Size consistency of a 2-RDM bound: one empty orbital and three lone pairs of selenium dioxide with its O1–Se and Se–O3 bonds stretched to 2.70 Å, far from 4 electrons in 4 orbitals of the molecule CC=C=N with its C2–C3 bond stretched to 1.80 Å

A. Selenium dioxide (O₂Se, SMILES O=[Se]=O, with its heavy atoms numbered from the left), with its O1–Se and Se–O3 bonds stretched from 1.57 to 2.70 Å. It lies in the yz plane. We keep 6 electrons in 4 localized RHF/def2-SVP orbitals, and freeze the other 44. Filled in the mean field: 1 = s(Se), 2 = py(Se), 3 = pz(Se). Empty: 4 = px(Se).

B. The molecule C₃H₅N (SMILES CC=C=N, with its heavy atoms numbered from the left), with its C2–C3 bond stretched from 1.30 to 1.80 Å. Bond lengths in Å: C3–N 1.22. We keep 4 electrons in 4 localized RHF/6-31G* orbitals, and freeze the other 26. Filled in the mean field: 5 = σ(C2–C3), 6 = π(C2–C3). Empty: 7 = π*(C2–C3–N), 8 = σ*(C2–C3).

H = Σ h_pq E_pq + ½ Σ (pq|rs)(E_pq E_rs − δ_qr E_ps), where E_pq = a_p†a_q + b_p†b_q, and a and b annihilate up and down electrons. Our bounds are for this finite model, defined by these rounded integrals, with h_pq = h_qp, (pq|rs) = (qp|rs) = (rs|pq) and all others zero. All energies are in millihartree.
h11 = −2885, h22 = −2287, h33 = −2304, h44 = −2307, h55 = −2087, h66 = −1521, h77 = −1302, h88 = −1479, h13 = 7, h56 = 6, h57 = −7, h58 = −17, h67 = 4, h68 = 10, h78 = 9
(11|11) = 484, (11|22) = 420, (11|33) = 427, (11|44) = 431, (22|22) = 406, (22|33) = 366, (22|44) = 367, (33|33) = 417, (33|44) = 374, (44|44) = 426, (55|55) = 619, (55|66) = 414, (55|77) = 459, (55|88) = 548, (66|66) = 431, (66|77) = 370, (66|88) = 464, (77|77) = 472, (77|88) = 426, (88|88) = 625
(12|12) = 91, (13|13) = 93, (14|14) = 92, (23|23) = 25, (24|24) = 23, (34|34) = 24, (56|56) = 42, (57|57) = 41, (58|58) = 132, (67|67) = 106, (68|68) = 26, (78|78) = 29
(11|13) = −4, (22|13) = 3, (33|13) = −5, (44|13) = −4, (55|56) = 2, (55|57) = 6, (55|58) = −61, (55|67) = −44, (55|68) = −10, (55|78) = −10, (66|56) = −7, (66|57) = −4, (66|58) = 43, (66|67) = 60, (66|78) = −5, (77|56) = −4, (77|57) = 11, (77|58) = −61, (77|67) = −57, (77|68) = −6, (77|78) = −8, (88|56) = −2, (88|57) = −3, (88|58) = 53, (88|67) = 48, (88|78) = −7
(12|23) = 5, (14|34) = −2, (56|57) = −25, (56|58) = −9, (56|67) = −9, (56|68) = 7, (56|78) = 30, (57|58) = −7, (57|67) = −7, (57|68) = 18, (57|78) = −23, (58|67) = 92, (58|68) = 7, (58|78) = −2, (67|68) = 6, (67|78) = −2, (68|78) = 5

A and B are so far apart that they don't interact, but we treat them as one system, so N = 10. Does the error of a lower bound add over the two, and how cheaply can we bound the energy E of the lowest triplet to within 0.4, using no density matrix that covers a whole molecule? The variational 2-RDM (two-electron reduced density matrix) lower bound, or bootstrap, is a semidefinite program. Its unknowns are the one- and two-body moments (expectation values), and it minimizes ⟨H⟩ under conditions that the true state meets. The moments that it finds, the minimizer, need not be those of any state. They can be taken real, and averaged over spin rotations, the changes of orbitals' signs that leave H unchanged and a common phase of A's orbitals. For an open shell, averaging over rotations makes the program smaller but the bound weaker. We start with the sum rules ⟨N⟩ = 10, ⟨E_pq N⟩ = 10⟨E_pq⟩ and ⟨S²⟩ = 2, and with ⟨O†O⟩ ≥ 0 for every O that removes two electrons (the P condition), adds two (Q) or moves one (G). At each step we try further conditions, going on to larger ones, up to a limit, if none gains much. We shortlist them by their results, and from that list keep the cheapest that meets the target, or else the cheapest that gains at least two thirds as much as the best.

For orbital 1, say, α1 = a1†a1, β1 = b1†b1, α1′ = 1 − α1, n1 = E11, m1 = 2 − n1, q1 = n1 − 1, S1 is its spin, and z1 and s1 project on zero and single occupation. A configuration lists the number of electrons in each orbital. The upper bound comes from a trial state, here the lowest triplet eigenvector, at −13919.608. Its main configurations, with their weights rounded down, are 22112200 91.9%, 22112020 2.5%, 22111111 2.3%, 22112110 1.6%, 22110202 0.66%, 22111201 0.32%. Numbers are computed in floating point unless they are called proved. Proved bounds are rounded outwards. Unproved energies and gains can be off by 1 in their last digit, as we round them so that they add up. Working uses the printed numbers, an expectation value given without working uses the unrounded moments, and a 0 may be a small number rounded.

The best way to share the electrons is A with 6 electrons and spin 1, at −9268.0602, and B with 4 electrons and spin 0, at −4651.5474. On each alone, P, Q and G leave gaps of 0.000 and 3.097, which add up to 3.097. H has no terms that link A and B, so equally good minimizers can differ in the moments that do, and a difference or violation there may cost no energy.

Step 1. P, Q and G give −13925.664, which leaves a gap of 6.056. We show a few of the moments, rounded, in units of 10⁻⁴. We mostly pick ones that differ a lot from the trial state's, or that a test below depends on.
moment | meaning | trial state | minimizer
m6 | holes in π(C2–C3) of B | 975 | 1711
q3 | excess electrons in pz(Se) of A | 1 | 352
z5 | σ(C2–C3) of B empty | 87 | 163
q3q4 | excess electrons in pz(Se) of A times excess electrons in px(Se) of A | 0 | −263
S5·S6 | spin correlation of σ(C2–C3) of B and π(C2–C3) of B | −107 | −160
E85² | a pair from σ(C2–C3) of B to σ*(C2–C3) of B | −1710 | −1993
E75E86 | electrons from σ(C2–C3) of B to π*(C2–C3–N) of B and from π(C2–C3) of B to σ*(C2–C3) of B | 148 | −151
Against the trial state, the minimizer changes the terms of H that move no electrons by +4.41. Among the others, it saves most on moving two electrons from σ(C2–C3) of B and π(C2–C3) of B to π*(C2–C3–N) of B and σ*(C2–C3) of B (−4.18), then a pair from σ(C2–C3) of B to σ*(C2–C3) of B (−3.73), then an electron from σ(C2–C3) of B to σ*(C2–C3) of B (−2.06).

From the trial state to the minimizer, A's mean number of electrons goes 6.0000 → 6.0572, its variance 0.0000 → 0.0014 and its squared spin 2.0000 → 1.9154. A's energy changes by −11.3435, and B's by +5.2873.

To find the numbered tests, we scan thousands of simple inequalities at the minimizer, and pick a few that it breaks, favouring short ones with a large estimated gain.

(1) X = q3 + q4, the electrons in pz(Se) of A and px(Se) of A less 2, takes integer values, so X² ≥ X.
⟨X⟩ = ⟨q3 + q4⟩ = 352 + 221 = 573
⟨X²⟩ = ⟨2 − s3 − s4 + 2 q3q4⟩ = 20000 − 9648 − 9779 + 2(−263) = 47
⟨½X(X − 1)⟩ = ½(47) − ½(573) = −263, which is impossible. The trial state gives 0.

(2) W = 2 S5·S8 + S5·S6 vanishes unless σ(C2–C3) of B has an unpaired electron. If only orbital 8 has one too, W ≥ −3/2, and if only 6 has, W ≥ −¾. If both have, W is ¾ in the quartet and −¾ ± ½√3 in the doublets. So, rounding down, W ≥ −(13/8) s5.
⟨(13/8) s5 + 2 S5·S8 + S5·S6⟩ = (13/8)(201) + 2(−176) + (−160) ≈ −185, which is impossible. The trial state gives 25.2.

Erdahl's T1 condition is ⟨O†O + OO†⟩ ≥ 0 for any sum O of products of three annihilators. The three-body terms cancel. Braces limit O to some orbitals. Three sets in braces give the orbitals for each of O's three factors. Doublet or quartet limits O to that spin. We can ask that a few orbitals have a positive reduced density matrix, with only the electron numbers and spins that the other orbitals can complete. Its higher moments are new unknowns, shared with any other condition on those orbitals.
A condition's cost is its number of Lagrange multipliers: one for an equation or inequality, and r(r + 1)/2 for each spin block with r rows, which makes 6304 for P, Q and G. Its least eigenvalue is that of its matrix at the current minimizer, in the moments' units, with a row for each distinct product of operators. Its gain is the rise in the bound when we add it and solve again. A density matrix has a row for each allowed state. Higher moments are chosen to make the least eigenvalue as large as possible, even where kept conditions share them.
We usually include T1 or T2 on one whole molecule, drawn at random. To search for good orbitals for another condition, we estimate the gains of many choices, solve with up to three of the most promising, and list the best. Other candidates may just take the orbitals of a numbered test. In all we solve with 11 conditions, and list 8.
condition | cost | least eigenvalue | gain
(1) alone | 1 | – | 1.445
(2) alone | 1 | – | 0.760
density matrix of {3,4} | 15 | −33 | 1.445
doublet T1 on {6,7}{6,8}{5,6,7} | 91 | −144 | 3.786
density matrix of {5,6,8} | 104 | −7.1 | 1.875
density matrix of {6,7,8} | 104 | −9.5 | 2.590
quartet T1 on {1,4,5,6,7,8} | 210 | −35 | 0.699
T1 on {5,6,7,8} | 220 | −157 | 5.161
We keep doublet T1 on {6,7}{6,8}{5,6,7}, and the gap falls to 2.270.

Step 2.
moment | meaning | trial state | minimizer
q3m6 | excess electrons in pz(Se) of A times holes in π(C2–C3) of B | 0 | 294
q3n7 | excess electrons in pz(Se) of A times electrons in π*(C2–C3–N) of B | 0 | 203
q3q4 | excess electrons in pz(Se) of A times excess electrons in px(Se) of A | 0 | −53
S5·S8 | spin correlation of σ(C2–C3) of B and σ*(C2–C3) of B | −161 | −183
E85E76 | electrons from σ(C2–C3) of B to σ*(C2–C3) of B and from π(C2–C3) of B to π*(C2–C3–N) of B | −2647 | −2813

A's mean number of electrons goes 6.0000 → 6.0120, its variance 0.0000 → 0.0012 and its squared spin 2.0000 → 1.9824. A's energy changes by −2.3385, and B's by +0.0681.

T2 is like T1, but for products of a creator followed by two annihilators.
(3) This tests the spins and occupations of σ(C2–C3) of B, π*(C2–C3–N) of B and σ*(C2–C3) of B with the T2 operators u = b8†a7a8 and v = b5†a5a7, writing (u,v) for ⟨u†v + vu†⟩.
(u,u) = ⟨α7α8β8′ + α7′α8′β8⟩ = ⟨β8 + α7α8 − α7β8 − α8β8⟩ = 255 + 46 − 137 − 103 = 61
(v,v) = ⟨α5β5′α7 + α5′β5α7′⟩ = ⟨α5′ − α5′β5′ − α5′α7 + β5′α7⟩ = 246 − 104 − 82 + 122 = 182
(u,v) = ⟨a5†b8†b5a8⟩ = 122
For O = 3u − 2v, (O,O) = 9(61) + 4(182) − 12(122) = −187, which is impossible. The trial state gives 43.

(4) X = α3 + β3 + α4 + β4 − α2′ − 2 takes integer values, so X(X − 1) ≥ 0.
⟨½X(X − 1)⟩ = ⟨3 + 3 α2′ − 2 α3 − 2 β3 − 2 α4 − 2 β4 − α2′α3 − α2′β3 − α2′α4 − α2′β4 + α3β3 + α3α4 + β3α4 + α3β4 + β3β4 + α4β4⟩ = 30000 + 3(0) − 2(5044) − 2(5044) − 2(5017) − 2(5017) − 0 − 0 − 0 − 0 + 88 + 3336 + 1698 + 1698 + 3336 + 34 = −54, which is impossible. The trial state gives 0.

(5) X = q3 + q4 − m2, the electrons in py(Se) of A, pz(Se) of A and px(Se) of A less 4, takes integer values, so X² ≥ X.
⟨X⟩ = ⟨q3 + q4 − m2⟩ = 88 + 34 − 0 = 122
⟨X²⟩ = ⟨2 + m2 + 2 z2 − s3 − s4 − 2 m2q3 − 2 m2q4 + 2 q3q4⟩ = 20000 + 0 + 2(0) − 9912 − 9966 − 2(0) − 2(0) + 2(−53) = 16
⟨½X(X − 1)⟩ = ½(16) − ½(122) = −53, which is impossible. The trial state gives 0.

We solve with 13 conditions, and list 10.
condition | cost | least eigenvalue | gain
(4) alone | 1 | – | 0.323
(5) for every choice of orbitals | 56 | – | 0.395
density matrix of {5,7,8} | 104 | −1.3 | 0.833
density matrix of {2,3,4} | 104 | −1.8 | 0.395
(4) for every choice of orbitals | 168 | – | 0.371
doublet T1 on {5,8}{5,6,7}{6,7,8} | 171 | −34 | 1.090
T1 on {5,8}{5,6,7}{6,7,8} | 181 | −34 | 1.357
T1 on {5,6,7,8} | 220 | −34 | 1.375
quartet T1 on {1,2,4,5,6,7,8} | 630 | −17 | 0.715
T2 on {1,2,3,4} | 2380 | 0 | 0.000
We keep doublet T1 on {5,8}{5,6,7}{6,7,8}, and the gap falls to 1.180.

Step 3.
moment | meaning | trial state | minimizer
S3·S6 | spin correlation of pz(Se) of A and π(C2–C3) of B | 0 | 63
S4·S6 | spin correlation of px(Se) of A and π(C2–C3) of B | 0 | 72
S5·S8 | spin correlation of σ(C2–C3) of B and σ*(C2–C3) of B | −161 | −177
S7·S8 | spin correlation of π*(C2–C3–N) of B and σ*(C2–C3) of B | −109 | −124
E85E76 | electrons from σ(C2–C3) of B to σ*(C2–C3) of B and from π(C2–C3) of B to π*(C2–C3–N) of B | −2647 | −2775

A's mean number of electrons goes 6.0000 → 6.0089, its variance 0.0000 → 0.0008 and its squared spin 2.0000 → 1.9869. A's energy changes by −1.747, and B's by +0.567.

(6) This tests the spins and occupations of σ(C2–C3) of B, π(C2–C3) of B and σ*(C2–C3) of B with the T2 operators u = b5†a5a6, v = b7†a6a7 and w = b8†a6a8.
(u,u) = ⟨α5β5′α6 + α5′β5α6′⟩ = ⟨β5′ − α5′β5′ + α5′α6′ − β5′α6′⟩ = 239 − 91 + 47 − 127 = 68
(v,v) = ⟨α6α7β7′ + α6′α7′β7⟩ = ⟨α7 − α6′α7 + α6′β7 − α7β7⟩ = 498 − 481 + 303 − 278 = 42
(w,w) = ⟨α6α8β8′ + α6′α8′β8⟩ = ⟨α8 − α6′α8 + α6′β8 − α8β8⟩ = 248 − 80 + 121 − 97 = 192
(u,v) = ⟨a5†b7†b5a7⟩ = −38
(u,w) = ⟨a5†b8†b5a8⟩ = 118
(v,w) = ⟨−a7†b8†b7a8⟩ = −82
For O = u − v − w, (O,O) = 68 + 42 + 192 − 2(−38) − 2(118) + 2(−82) = −22, which is impossible. The trial state gives 0.

(7) Let T = S2 + S3 + S4, the spin of py(Se) of A, pz(Se) of A and px(Se) of A, and R = S − T. They must couple to spin 1, so T·S = ½(S² + T² − R²) is 0 if T² = 0, and otherwise has these ranges: T² = ¾, −½ to 1; T² = 2, −1 to 2; T² = 15/4, −3/2 to 5/2. So 2 + 4 T² − 5 T·S ≥ 0.
⟨T²⟩ = ⟨¾ s2 + ¾ s3 + ¾ s4 + 2 S2·S3 + 2 S2·S4 + 2 S3·S4⟩ = ¾(0) + ¾(9935) + ¾(9975) + 2(0) + 2(0) + 2(2467) = 19866.5
⟨T·R⟩ = ⟨S1·S2 + S2·S5 + S2·S6 + S2·S7 + S2·S8 + S1·S3 + S3·S5 + S3·S6 + S3·S7 + S3·S8 + S1·S4 + S4·S5 + S4·S6 + S4·S7 + S4·S8⟩ = 0 + 0 + 0 + 0 + 0 + 0 + (−33) + 63 + 34 + (−37) + 0 + (−36) + 72 + 35 + (−41) = 57
With T·S = T² + T·R, ⟨2 + 4 T² − 5 T·S⟩ = ⟨2 − T² − 5 T·R⟩ = 20000 − 19866.5 − 5(57) = −151.5, which is impossible. The trial state gives 0.

T2′ extends T2 by letting each of its two squares add its own single annihilators, on any of the same orbitals, to O.
We solve with 12 conditions, and list 9.
condition | cost | least eigenvalue | gain
(7) alone | 1 | – | 0.277
doublet T1 on {3}{4}{4} | 1 | −7.2 | 0.026
(6) with any coefficients | 6 | −7.8 | 0.201
T1 on {5}{6,7}{7,8} | 34 | −12 | 0.267
(7) for every choice of orbitals | 56 | – | 0.278
density matrix of {5,7,8} | 104 | −0.77 | 0.214
T1 on {5,6,7,8} | 220 | −12 | 0.285
T2′ on {5,6,7,8}†{5,8}{7,8} | 744 | −8.7 | 0.192
T2 on {5,6,7,8} | 2380 | −15 | 0.662
We keep T2 on {5,6,7,8}, and the gap falls to 0.518.

Step 4.
moment | meaning | trial state | minimizer
q4 | excess electrons in px(Se) of A | 0 | 17
q4m6 | excess electrons in px(Se) of A times holes in π(C2–C3) of B | 0 | −73
S3·S6 | spin correlation of pz(Se) of A and π(C2–C3) of B | 0 | 37
S4·S6 | spin correlation of px(Se) of A and π(C2–C3) of B | 0 | 37
E85E76 | electrons from σ(C2–C3) of B to σ*(C2–C3) of B and from π(C2–C3) of B to π*(C2–C3–N) of B | −2647 | −2701
Against the trial state, the minimizer changes the terms of H that move no electrons by +0.89. Among the others, it saves most on moving two electrons from σ(C2–C3) of B and π(C2–C3) of B to π*(C2–C3–N) of B and σ*(C2–C3) of B (−0.89).

A's mean number of electrons goes 6.0000 → 6.0058, its variance 0.0000 → 0.0005 and its squared spin 2.0000 → 1.9915. A's energy changes by −1.135, and B's by +0.617.

(8) An orbital that is empty or doubly occupied acts as a spin ½ (Anderson's pseudospin), which adding a pair flips. W = ¼[(n4 − 1)(n6 − 1) + (E46² + E64²)] is a product of the pseudospins of px(Se) of A and π(C2–C3) of B. It is ¼ or −¾ if neither is singly occupied, and otherwise 0. So W ≤ ¼(1 − s4).
⟨¼(1 − s4) − W⟩ = ⟨¼ − ¼ q4 − ¼ s4 + ¼ q4m6 − ½ E46²⟩ = 2500 − ¼(17) − ¼(9983) + ¼(−73) − ½(0) = −18.25, which is impossible. The trial state gives 0.

We solve with 11 conditions, and list 8.
condition | cost | least eigenvalue | gain
doublet T1 on {3}{4}{4} | 1 | −4.7 | 0.017
T1 on {5}{8}{6,7} | 13 | −3.7 | 0.095
density matrix of {4,6} | 15 | −9.2 | 0.002
(8) for every choice of orbitals | 56 | – | 0.008
density matrix of {3,4,6} | 104 | −2.3 | 0.124
T2′ on {5,6}†{3,4}{3,4} | 139 | −37 | 0.007
quartet T1 on {1,4,5,6,7,8} | 210 | −7.3 | 0.103
T1 on {1,2,3,4} | 220 | −4.7 | 0.017
We keep the density matrix of {3,4,6}, and the gap falls to 0.394.

In place of our additions, the density matrices of {1,2,3,4} and {5,6,7,8} would treat each molecule exactly, cost 1758 and leave 0.000. Since H conserves A's number of electrons, we could also fix it with further sum rules, and take the least of the bounds for all possible numbers. For those nearest the trial state's, P, Q and G alone then give −13296.053 for 5, −13923.141 for 6 and −13642.585 for 7.

Our four additions cost 2746, and meet the target. Leaving out each addition in turn would lose 0.039, 0.151, 0.578 and 0.124. For comparison, P, Q and G would leave 0.886 with all of T1 at a cost of 15792, or 0.711 with all of T2′ at a cost of 164856.

For the member of the multiplet with Sz = S, which S₊ annihilates, instead of the average over rotations, P, Q and G alone would cost 18200 and leave an energy gap of 3.408.

For the conditions that we kept, the Lagrange multipliers write H as a constant plus terms with nonnegative expectation values (a sum-of-squares certificate, too long to print). Rounding them and the trial state, checking in exact arithmetic and rounding the result outwards proves −13920.002 ≤ E ≤ −13919.607.
Evaluating the certificate in the trial state shows where the remaining gap is, rounded so as to add up: 0.006 in P, 0.039 in Q, 0.268 in G, 0.001 in doublet T1 on {6,7}{6,8}{5,6,7}, 0.002 in doublet T1 on {5,8}{5,6,7}{6,7,8} and 0.078 in T2 on {5,6,7,8}. The other condition has under 0.001.